Moments of a positive wave function for a sextic potential on the line

(a) A particle on the line has H = −d²/dx² + V with V = x⁶/4 + x⁴ + 4x² (ħ²/2m = 1). E₀ is its lowest energy among odd states. Enclose E₀ by the method of Handy and Bessis, with no trial state.
(b) As in (a), with V = x⁶ + 2x⁴ + 4x².

Bounds are rounded outwards (lower ones down, upper ones up). Gaps and percentages come from the rounded numbers as printed.

(a) Writing ψ = xf(|x|) makes f a radial function in 3 dimensions, with ∇²f = f″ + 2f′/x and weight x². Below, x stands for |x|.

The lowest eigenfunction f is positive, so μₙ = (x²ⁿ e^(−x⁴/8 − x²/2), f) are moments of a positive measure; set μ₀ = 1. Moving H onto the test function gives Eμₙ = (H(x²ⁿ e^(−x⁴/8 − x²/2)), f), which fixes each next moment.

Eμ₀ = 3μ₀ + 11μ₁/2 gives μ₁ = (2E − 6)/11. Now μ₁ ≥ 0, that is E ≥ 3.

Eμ₁ = −6μ₀ + 7μ₁ + 15μ₂/2 gives μ₂ = (4E² − 40E + 216)/165. By Cauchy–Schwarz, μ₀μ₂ − μ₁² ≥ 0, that is −4E² − 20E + 459 ≥ 0. Its real zeros are near −13.5 and 8.500. It is negative for E ≥ 8.6, so E₀ < 8.6.

Eμ₂ = −20μ₁ + 11μ₂ + 19μ₃/2 gives μ₃ = (8E³ − 168E² + 2512E − 8352)/3135. By Cauchy–Schwarz, μ₁μ₃ − μ₂² ≥ 0, that is −4E⁴ + 20E³ + 1703E² − 9270E − 8424 ≥ 0. Its real zeros are near −20.7, −0.794, 6.3502 and 20.2. It is negative on [3, 6.35], so E₀ > 6.35.

So 6.35 ≤ E₀ ≤ 8.60, a gap of 32% of the height above the bottom of the well. Numerically (uncertified) E₀ ≈ 6.925. On the same scale the lower bounds 3.00 and 6.35 miss it by 57% and 8.3%, and the upper by 24%.

(b) The lowest eigenfunction f is positive, so μₙ = (x²ⁿ e^(−x⁴/4 − x²/2), f) are moments of a positive measure; set μ₀ = 1. Moving H onto the test function gives Eμₙ = (H(x²ⁿ e^(−x⁴/4 − x²/2)), f), which fixes each next moment.

Eμ₀ = 3μ₀ + 8μ₁ gives μ₁ = (E − 3)/8. Now μ₁ ≥ 0, that is E ≥ 3.

Eμ₁ = −6μ₀ + 7μ₁ + 12μ₂ gives μ₂ = (E² − 10E + 69)/96. By Cauchy–Schwarz, μ₀μ₂ − μ₁² ≥ 0, that is −E² − 2E + 111 ≥ 0. Its real zeros are near −11.6 and 9.583. It is negative for E ≥ 9.6, so E₀ < 9.6.

Eμ₂ = −20μ₁ + 11μ₂ + 16μ₃ gives μ₃ = (E³ − 21E² + 419E − 1479)/1536. By Cauchy–Schwarz, μ₁μ₃ − μ₂² ≥ 0, that is −E⁴ + 8E³ + 494E² − 2688E − 5733 ≥ 0. Its real zeros are near −21.0, −1.65, 7.0000 and 23.6. It is negative on [3, 6.99], so E₀ > 6.99.

Eμ₃ = −42μ₂ + 15μ₃ + 20μ₄ gives μ₄ = (E⁴ − 36E³ + 1406E² − 14484E + 68553)/30720. By Cauchy–Schwarz, μ₂μ₄ − μ₃² ≥ 0, that is −E⁶ + 26E⁵ + 945E⁴ − 21332E³ + 53233E² − 542694E + 7983423 ≥ 0. Its real zeros are near −30.6, 8.3858, 16.7 and 36.8. It is negative on [8.39, 9.6], so E₀ < 8.39.

So 6.99 ≤ E₀ ≤ 8.39, a gap of 18% of the height above the bottom of the well. Numerically (uncertified) E₀ ≈ 7.744. On the same scale the lower bounds 3.00 and 6.99 miss it by 61% and 9.7%, and the upper bounds 9.60 and 8.39 by 24% and 8.3%.